A particle in a wavy disc with the harmonics 2 and 6

A hard wall follows (0.6ρ cos t, ρ sin t), with ρ = 1 + 0.15 cos 2t − 0.05 cos 6t. Bound the lowest eigenvalue λ of the continuum −∇² inside.

Bounds, including those on the sums u and v, are rounded outwards (lower ones down, upper ones up). Percentages come from the printed bounds.

The area is 0.6075π, so Faber–Krahn gives λ ≥ 9.519. In polar coordinates, these two sums solve −∇²ψ = k²ψ exactly, for k = 3.1 and 3.19:

u = J₀(3.1r) − 0.38 J₂(3.1r) cos 2θ − 0.99 J₄(3.1r) cos 4θ − 7.5 J₆(3.1r) cos 6θ + 170 J₈(3.1r) cos 8θ
v = J₀(3.19r) − 0.33 J₂(3.19r) cos 2θ − 0.81 J₄(3.19r) cos 4θ − 8 J₆(3.19r) cos 6θ + 110 J₈(3.19r) cos 8θ

Along the part of the wall that symmetry doesn't repeat, with each term rounded to four decimals and left out if that gives zero:

t | r, θ | u on the wall | v on the wall
0° | 0.660, 0.0° | 0.1974 − 0.1379 − 0.0365 − 0.0103 + 0.0045 = 0.0172 | 0.1635 − 0.1240 − 0.0331 − 0.0129 + 0.0036 = −0.0029
7.5° | 0.676, 12.4° | 0.1696 − 0.1289 − 0.0258 − 0.0032 − 0.0008 = 0.0109 | 0.1352 − 0.1157 − 0.0233 − 0.0040 − 0.0007 = −0.0085
15° | 0.717, 24.1° | 0.0975 − 0.1013 + 0.0053 + 0.0134 − 0.0084 = 0.0065 | 0.0621 − 0.0907 + 0.0048 + 0.0167 − 0.0067 = −0.0138
22.5° | 0.769, 34.6° | 0.0112 − 0.0577 + 0.0466 + 0.0215 + 0.0018 = 0.0234 | −0.0246 − 0.0514 + 0.0420 + 0.0269 + 0.0014 = −0.0057
30° | 0.811, 43.9° | −0.0557 − 0.0065 + 0.0743 + 0.0038 + 0.0218 = 0.0377 | −0.0911 − 0.0058 + 0.0668 + 0.0047 + 0.0176 = −0.0078
37.5° | 0.830, 52.0° | −0.0841 + 0.0418 + 0.0710 − 0.0248 + 0.0148 = 0.0187 | −0.1191 + 0.0370 + 0.0638 − 0.0310 + 0.0119 = −0.0374
45° | 0.825, 59.0° | −0.0760 + 0.0811 + 0.0438 − 0.0357 − 0.0095 = 0.0037 | −0.1111 + 0.0718 + 0.0394 − 0.0445 − 0.0076 = −0.0520
52.5° | 0.809, 65.3° | −0.0517 + 0.1104 + 0.0114 − 0.0274 − 0.0205 = 0.0222 | −0.0871 + 0.0980 + 0.0102 − 0.0342 − 0.0165 = −0.0296
60° | 0.802, 70.9° | −0.0414 + 0.1326 − 0.0168 − 0.0128 − 0.0180 = 0.0436 | −0.0769 + 0.1177 − 0.0151 − 0.0160 − 0.0145 = −0.0048
67.5° | 0.817, 76.0° | −0.0650 + 0.1513 − 0.0429 + 0.0037 − 0.0086 = 0.0385 | −0.1003 + 0.1341 − 0.0386 + 0.0046 − 0.0069 = −0.0071
75° | 0.851, 80.9° | −0.1149 + 0.1672 − 0.0702 + 0.0246 + 0.0093 = 0.0160 | −0.1492 + 0.1476 − 0.0630 + 0.0307 + 0.0075 = −0.0264
82.5° | 0.886, 85.5° | −0.1622 + 0.1777 − 0.0943 + 0.0472 + 0.0347 = 0.0031 | −0.1952 + 0.1562 − 0.0845 + 0.0588 + 0.0279 = −0.0368
90° | 0.900, 90.0° | −0.1809 + 0.1813 − 0.1044 + 0.0578 + 0.0486 = 0.0024 | −0.2133 + 0.1590 − 0.0935 + 0.0720 + 0.0390 = −0.0368

A fine grid with a bound on the second derivative proves u ≥ 0.0022 and v ≤ −0.0021 on the whole wall. As v(0) = 1, a nodal domain of v lies inside, so λ ≤ 3.19² = 10.1761. If u were negative somewhere inside, that nodal domain would have the level 3.1², and so by Faber–Krahn an area of at least 0.6017π. For r ≤ 0.1, |Jₘ(x)| ≤ (x/2)ᵐ/m! gives u ≥ J₀(0.31) − 0.005 > 0. The remaining area 0.5975π is too small. So u is positive, and by Barta λ ≥ 3.1² = 9.61. Linear programs for the coefficients, which must leave a margin for the gaps in the grid, give:

highest order | lower | upper | gap/upper | time
0 | 7.1 | 13.3 | 47% | 0.1 s
2 | 8.7 | 10.9 | 20% | 0.2 s
4 | 9.1 | 10.4 | 13% | 0.3 s
8 | 9.68 | 10.14 | 4.5% | 0.4 s
14 | 9.84 | 9.99 | 1.5% | 0.6 s
22 | 9.893 | 9.935 | 0.42% | 0.9 s
34 | 9.906 | 9.923 | 0.17% | 1.3 s

The best lower bound, 9.906, beats Faber–Krahn by 4.1%.